An electron in a layer with a magnetic field and a Robin wall: local-energy bounds

In effective atomic units, H = −½ d²/dz² + 2z² acts in the 1D continuum region 0 < z < 2, with ∂ψ/∂z = −0.25ψ at z = 0 and ψ = 0 at z = 2. A magnetic field B = 2 lies in the plane of the walls, and the momentum along them centres its parabola at z = 0. Bound E, the lowest level, from both sides.

Bounds, including intermediate ones, are rounded outwards (lower ones down, upper ones up). Gaps and shortfalls come from the printed numbers.

Since 2z² ≥ 0, and the lowest level without it is at least 0.1698, E ≥ 0.1698.

Put z = 2x and write ψ = f(x). On 0 < x < 1,
  Hf = [−f″ + 64x² f]/8.
The boundary conditions are f′(0) = −½f(0) and f(1) = 0. If f > 0 inside, E lies between the extremes of the local energy e = Hf/f (Barta). For e to stay finite, f needs f″(1) = 0.

For f = a₀ + a₁x + a₂x² + a₃x³ that means a₀ + 2a₁ = 0, a₀ + a₁ + a₂ + a₃ = 0 and a₂ + 3a₃ = 0, so f = 4 − 2x − 3x² + x³ = (1 − x)(4 + 2x − x²). Then e = (3 + 128x² + 64x³ − 32x⁴)/(16 + 8x − 4x²), which is least near x = 0.006 and greatest at x = 1, so 0.18 ≤ E ≤ 8.15.

Degree 5 allows:
  f = (1 − x)(4 + 2x − 16x² + 14x³ − 3x⁴) = 4 − 2x − 18x² + 30x³ − 17x⁴ + 3x⁵,
  f′ = −2 − 36x + 90x² − 68x³ + 15x⁴,
  f″ = −36 + 180x − 204x² + 60x³,
  8·Hf = 36 − 180x + 460x² − 188x³ − 1152x⁴ + 1920x⁵ − 1088x⁶ + 192x⁷,
  e = (9 − 36x + 79x² + 32x³ − 256x⁴ + 224x⁵ − 48x⁶)/(8 + 4x − 32x² + 28x³ − 6x⁴).
Expand both polynomials in x^j(1 − x)^(6 − j):
j | numerator | denominator | ratio
0 | 9 | 8 | 1.13
1 | 18 | 52 | 0.35
2 | 34 | 108 | 0.31
3 | 168 | 100 | 1.68
4 | 89 | 46 | 1.93
5 | −2 | 12 | −0.17
6 | 4 | 2 | 2.00
The denominators are positive, so f has no other zero and e is a weighted mean of the ratios. Rows 5 and 6 prove −0.17 ≤ E ≤ 2.00. Subdivision sharpens that to 0.62 ≤ E ≤ 2.00, with e least near x = 0.23.

Degree 9 does better:
  f = (1 − x)(14 + 7x − 41x² − 31x³ + 116x⁴ − 52x⁵ − 41x⁶ + 38x⁷ − 7x⁸) = 14 − 7x − 48x² + 10x³ + 147x⁴ − 168x⁵ + 11x⁶ + 79x⁷ − 45x⁸ + 7x⁹,
  f′ = −7 − 96x + 30x² + 588x³ − 840x⁴ + 66x⁵ + 553x⁶ − 360x⁷ + 63x⁸,
  f″ = −96 + 60x + 1764x² − 3360x³ + 330x⁴ + 3318x⁵ − 2520x⁶ + 504x⁷,
  8·Hf = 96 − 60x − 868x² + 2912x³ − 3402x⁴ − 2678x⁵ + 11928x⁶ − 11256x⁷ + 704x⁸ + 5056x⁹ − 2880x¹⁰ + 448x¹¹,
  e = (48 + 18x − 416x² + 1040x³ − 661x⁴ − 2000x⁵ + 3964x⁶ − 1664x⁷ − 1312x⁸ + 1216x⁹ − 224x¹⁰)/(56 + 28x − 164x² − 124x³ + 464x⁴ − 208x⁵ − 164x⁶ + 152x⁷ − 28x⁸).
Expand both polynomials in x^j(1 − x)^(10 − j):
j | numerator | denominator | ratio
0 | 48 | 56 | 0.857
1 | 498 | 588 | 0.847
2 | 1906 | 2608 | 0.731
3 | 4120 | 6292 | 0.655
4 | 6563 | 9116 | 0.720
5 | 6942 | 8428 | 0.824
6 | 3677 | 5224 | 0.704
7 | 1348 | 2244 | 0.601
8 | 565 | 656 | 0.861
9 | 84 | 120 | 0.700
10 | 9 | 12 | 0.750
Rows 7 and 8, rounded outwards, prove 0.600 ≤ E ≤ 0.862. Subdivision sharpens that to 0.725 ≤ E ≤ 0.858, with e least near x = 0.70.

The next level is Δ ≈ 4.26 higher. Polynomials fitted to flatten e about a numerical solution's energy, checked exactly, give:
degree | lower | upper | gap/Δ | seconds
5 | 0.54 | 1.14 | 0.14 | 0.009
7 | 0.752 | 0.814 | 0.015 | 0.01
9 | 0.781 | 0.794 | 0.0031 | 0.01
11 | 0.78752 | 0.78774 | 5.2e-5 | 0.02
14 | 0.7876256 | 0.7876323 | 1.6e-6 | 0.03
17 | 0.787628892 | 0.787628990 | 2.3e-8 | 0.04

At E ≈ 0.7876 the eigenfunction's series begins 1 − 0.5x − 3.15x² + 0.525x³ + 6.99x⁴ − 1.77x⁵, and f/14 begins 1 − 0.5x − 3.43x² + 0.714x³ + 10.5x⁴ − 12x⁵. The printed f of degree 9 has ⟨z⟩ ≈ 0.3681, against 0.3728 for the eigenfunction (both uncertified). Its bounds are 0.031 Δ apart, while its mean energy is only 7.9e-5 Δ above E (from unrounded values). The comparison bound falls short of the best upper bound by 0.15 Δ (potential's minimum).

The lowest level of H + gz is concave in g, with slope ⟨z⟩. Local-energy bounds put it above 0.82472 at g = 0.1, above 0.75016 at g = −0.1 and below 0.78763 at g = 0. The two chords give 0.3709 ≤ ⟨z⟩ ≤ 0.3747.